An exciton in a square quantum well

An electron and a hole with m_h/m_e = 3 lie between hard walls at z = 0 and 0.75. With p their relative momentum in the plane and r their distance, H = ½p² − 0.375∂²/∂z_e² − 0.125∂²/∂z_h² − 1/r, in effective atomic units. In the continuum, enclose E, the third level with L_z = 0 that is even about the midplane, measured from (8/9)π².

Bounds are rounded outwards (lower ones down, upper ones up), with the costs Δ rounded down, and θ and the lowest K up. Percentages come from the printed bounds, and the one after “at most” is rounded up.

With ρ the distance in the plane, 1/r ≤ 1/ρ gives the two-dimensional level n = 5/2, E ≥ −2/25.

Subband n is sin(nπz/0.75). The next six pairs of electron and hole subbands of even parity, (1, 3), (2, 2), (1, 5), (2, 4), (3, 1) and (3, 3), cost 2, 3, 6, 6, 6 and 8 times (8/9)π² more than the lowest, or at least Δ = 17.5, 26.3, 52.6, 52.6, 52.6 and 70.1. Hydrogen's ground state gives ⟨1/r⟩ ≤ √(2⟨K⟩) for the whole kinetic energy K. The ratio of that bound to K's excess over the threshold falls as K grows. So in the higher subbands it is greatest at their lowest K, about 26.4, where it's √52.8/17.5 ≤ θ = 0.42. So 0.58Δ is left after the attraction. Let V(ρ) be the elements of 1/r from the lowest subband, with V₁ the diagonal one. Keeping that subband alone, the planar well of depth V₁ bounds E from above. Completing a square with each higher subband's remaining cost gives the deeper well W = V₁ + ΣV²/(0.58Δ), which bounds it from below. The table shows three of the V. Its W sums five, unrounded, and charges the rest of the variance to the sixth Δ.
ρ | 1/ρ | V₁ | V to (1, 3) | V to (2, 2) | V to (1, 5) | variance of 1/r | W | 1/ρ + 0.0001
0.03 | 33.3 | 10.7 | −2.2 | 4.3 | −0.046 | 73 | 13.6 | 33.3
0.06 | 16.7 | 8.03 | −1.4 | 2.6 | −0.044 | 20 | 8.96 | 16.7
0.1 | 10.0 | 6.19 | −0.87 | 1.6 | −0.039 | 5.9 | 6.50 | 10.0
0.3 | 3.33 | 2.92 | −0.17 | 0.31 | −0.018 | 0.16 | 2.93 | 3.33
0.6 | 1.67 | 1.59 | −0.037 | 0.064 | −0.0054 | 0.0069 | 1.60 | 1.67
1 | 1.00 | 0.983 | −0.0095 | 0.016 | −0.0016 | 4.5e-4 | 0.983 | 1.00
3 | 0.333 | 0.333 | −3.9e-4 | 6.7e-4 | −7.1e-5 | 7.7e-7 | 0.333 | 0.333
6 | 0.167 | 0.167 | −4.9e-5 | 8.4e-5 | −9.1e-6 | 1.2e-8 | 0.167 | 0.167
10 | 0.100 | 0.100 | −1.1e-5 | 1.8e-5 | −2.0e-6 | 5.7e-10 | 0.100 | 0.100
30 | 0.0333 | 0.0333 | −4.0e-7 | 6.8e-7 | −7.3e-8 | 7.9e-13 | 0.0333 | 0.0334
The last column is proved to exceed W, so E ≥ −0.0001 − 1²/(2·2.5²) ≥ −0.0801, which gains nothing. The mean squared separation along z is 0.5625·(1/6 − 1/π²) ≈ 0.0368, so far out V₁ ≈ 1/ρ − 0.0184/ρ³.

Fine staircases put V₁'s level between −0.071340 and −0.071248, so E ≤ −0.071248. All the V² add up to the variance of 1/r in the lowest subband, so W's sum can stop after a few terms, with the remainder charged to the next Δ:
terms | next Δ | lower | gap/binding | seconds
0 | 17.5 | −0.073071 | 2.6% | 0.7
1 | 26.3 | −0.072506 | 1.8% | 0.7
2 | 52.6 | −0.072122 | 1.2% | 0.7
3 | 52.6 | −0.072122 | 1.2% | 0.7
5 | 70.1 | −0.072044 | 1.1% | 0.7
So one subband misses at most 1.2% of the binding energy, which is taken at the upper bound. The staircases' own error is 12% of the last gap.

The one-subband state has ⟨ρ⟩ ≈ 10.6 and ⟨V₁⟩ ≈ 0.137, and ⟨V²⟩/Δ is 0.0012/17.5 ≈ 6.9e-5 for (1, 3), 0.0043/26.3 ≈ 1.6e-4 for (2, 2), 2.6e-6/52.6 ≈ 4.9e-8 for (1, 5), 4.5e-4/52.6 ≈ 8.6e-6 for (2, 4) and 0.0012/52.6 ≈ 2.3e-5 for (3, 1) (uncertified).

Scaling the width, with each E measured from its own subband:
width | θ | lower | upper | gap/binding
0.225 | 0.13 | −0.076223 | −0.076120 | 0.14%
0.45 | 0.25 | −0.073961 | −0.073673 | 0.39%
0.6 | 0.34 | −0.072873 | −0.072377 | 0.69%
0.75 | 0.42 | −0.072044 | −0.071248 | 1.1%
0.9 | 0.5 | −0.07149 | −0.07024 | 1.8%